Casimir bounds for a Heisenberg magnet on an infinite decorated chain of four sites per cell

Site i has spin sᵢ and spin vector Sᵢ (ħ = 1). H is the sum of h over all shifts of the site numbers by multiples of 4. Enclose the ground-state energy per cell, e₀, for
  (a) h = 2S₁·S₂ + S₁·S₃ + S₂·S₅ + 2S₂·S₇ − S₃·S₄ + S₃·S₆ + S₄·S₇, with spin 1/2 on site 1; 3/2 on sites 2, 3 and 4
  (b) h = 5S₁·S₂ + 5S₁·S₃ + S₂·S₅ + S₂·S₇ + S₃·S₄ + S₃·S₆ + S₄·S₇, with spin 5/2 on sites 1 and 3; 1/2 on sites 2 and 4
  (c) h = S₁·S₂ + 4S₁·S₃ + S₂·S₅ + S₂·S₇ + S₃·S₄ + S₃·S₆ + S₄·S₇, with all spins 1/2

Bounds are rounded outwards (lower ones down, upper ones up). Percentages come from the rounded numbers as printed.

(a) Giving each term its own lowest eigenvalue, e₀ ≥ −89/4. Larger blocks can do better, and the addition of angular momenta solves some of them. Translates of a term count as the same term.

If the spins of two groups of sites add up to p ≥ q, the scalar product of their spin vectors is at least −q(p + 1). Allowing stars (a site with some of its neighbours), write h as the sum of the left sides in
  −S₃·S₄ ≥ −9/4
  S₁·S₂ ≥ −(1/2)·(5/2) = −5/4
  S₂·(S₁ + S₅ + S₇) ≥ −(3/2)·(7/2) = −21/4
  S₇·(S₂ + S₄ + S₅ + S₁₀) ≥ −(3/2)·6 = −9
The shared terms add up: 1 + 1 = 2 for S₁·S₂, S₂·S₇. So e₀ ≥ −71/4 = −17.75.

Over all pairs of a group with total spin S, Σ Sᵢ·Sⱼ = [S(S+1) − Σ sᵢ(sᵢ+1)]/2. Allowing fully connected groups, write h as the sum of the left sides in
  −S₃·S₄ ≥ −9/4
  2S₁·S₂ ≥ −2·(1/2)·(5/2) = −5/2
  S₇·(S₂ + S₄ + S₁₀) ≥ −(3/2)·(11/2) = −33/4
  S₂·S₅ + S₂·S₇ + S₅·S₇ ≥ (3/4 − 2·(15/4) − 3/4)/2 = −15/4
Here 1 + 1 = 2 for S₂·S₇. So e₀ ≥ −67/4 = −16.75.

For an upper bound, take the state, repeated every eight sites, with
  S₂ + S₃ (spin 3) and S₁ coupled to spin 5/2 up, with scalar product −2 and ⟨S₁ᶻ⟩ = −5/14, ⟨S₂ᶻ⟩ = ⟨S₃ᶻ⟩ = 10/7
  S₆ + S₇ (spin 3) and S₅ coupled to spin 5/2 down, with scalar product −2 and ⟨S₅ᶻ⟩ = 5/14, ⟨S₆ᶻ⟩ = ⟨S₇ᶻ⟩ = −10/7
  S₄ᶻ = 3/2, S₈ᶻ = −3/2
In a group of sites at its largest spin p, Sᵢ acts as sᵢ/p times the group's spin, and an inner bond gives sᵢsⱼ. The moments follow from a rule: if spins p and q are coupled to total spin S with Sᶻ = S, the first has the mean z component [S(S+1) + p(p+1) − q(q+1)]/(2S + 2). A bond between separate factors of the state gives ⟨Sᵢᶻ⟩⟨Sⱼᶻ⟩. Two cells give e₀ ≤ [2·(−1) − 1 + (10/7)·(5/14) + 2·(10/7)·(−10/7) − (10/7)·(3/2) + (10/7)·(−10/7) + (3/2)·(−10/7) + 2·(−1) − 1 + (−10/7)·(−5/14) + 2·(−10/7)·(10/7) − (−10/7)·(−3/2) + (−10/7)·(10/7) + (−3/2)·(10/7)]/2 = −632/49 ≤ −12.8979.

Hence −16.75 ≤ e₀ ≤ −12.8979, a gap of 30% of the trial energy's depth below the spectrum's mean (at 0).

(b) Term by term, e₀ ≥ −245/4.

Allowing stars, write h as the sum of the left sides in
  S₁·S₂ ≥ −(1/2)·(7/2) = −7/4
  3S₁·(S₂ + S₃) ≥ −3·(5/2)·4 = −30
  S₅·(S₂ + S₆ + S₇) ≥ −(5/2)·(9/2) = −45/4
  S₇·(S₂ + S₄ + S₅ + S₈ + S₁₀) ≥ −(5/2)·(11/2) = −55/4
Here 1 + 3 + 1 = 5 for S₁·S₂; 3 + 1 + 1 = 5 for S₁·S₃. So e₀ ≥ −227/4 = −56.75.

Allowing fully connected groups, write h as the sum of the left sides in
  2S₁·S₂ ≥ −2·(1/2)·(7/2) = −7/2
  3S₁·(S₂ + S₃) ≥ −30
  S₇·(S₄ + S₅ + S₈ + S₁₀) ≥ −(5/2)·5 = −25/2
  S₂·S₅ + S₂·S₇ + S₅·S₇ ≥ (3/4 − 3/4 − 2·(35/4))/2 = −35/4
Here 2 + 3 = 5 for S₁·S₂; 3 + 1 + 1 = 5 for S₁·S₃. So e₀ ≥ −219/4 = −54.75.

For an upper bound, take the state, repeated every four sites, with
  S₄ + S₅ (spin 3) and S₆ + S₇ (spin 3) coupled to spin 0, with scalar product −12
This gives ⟨h⟩ = 5·(−5/3) + 5·(−25/3) − 5/3 = −155/3 ≤ −51.6666.

Hence −54.75 ≤ e₀ ≤ −51.6666, a gap of 6.0% of the trial energy's depth below the spectrum's mean (at 0).

(c) Term by term, e₀ ≥ −15/2.

Allowing stars, write h as the sum of the left sides in
  2S₁·S₃ ≥ −2·(1/2)·(3/2) = −3/2
  S₅·(S₂ + S₆ + S₇) ≥ −(1/2)·(5/2) = −5/4
  S₇·(S₂ + S₄ + S₅ + S₈ + S₁₀) ≥ −7/4
Here 2 + 1 + 1 = 4 for S₁·S₃. So e₀ ≥ −9/2 = −4.5.

Allowing fully connected groups, write h as the sum of the left sides in
  S₁·S₃ ≥ −(1/2)·(3/2) = −3/4
  S₁·(S₂ + S₃) ≥ −(1/2)·2 = −1
  S₇·(S₄ + S₅ + S₈ + S₁₀) ≥ −(1/2)·3 = −3/2
  S₂·S₅ + S₂·S₇ + S₅·S₇ ≥ (3/4 − 3·(3/4))/2 = −3/4
Here 1 + 1 + 1 + 1 = 4 for S₁·S₃. So e₀ ≥ −4.

For an upper bound, take the state, repeated every eight sites, with
  S₁ and S₂ + S₃ (spin 1) coupled to spin 1/2 down, with scalar product −1 and ⟨S₁ᶻ⟩ = 1/6, ⟨S₂ᶻ⟩ = ⟨S₃ᶻ⟩ = −1/3
  the singlet S₅·S₇ = −3/4
  S₄ᶻ = S₆ᶻ = S₈ᶻ = 1/2
Two cells give e₀ ≤ [−1/2 + 4·(−1/2) + (−1/3)·(1/2) + (−1/3)·(1/2) + 4·(−3/4) + (1/2)·(1/6) + (1/2)·(−1/3) + (1/2)·(−1/3)]/2 = −73/24 ≤ −3.0416.

Hence −4 ≤ e₀ ≤ −3.0416, a gap of 32% of the trial energy's depth below the spectrum's mean (at 0). A ring of 12 sites gives −3.334 (uncertified).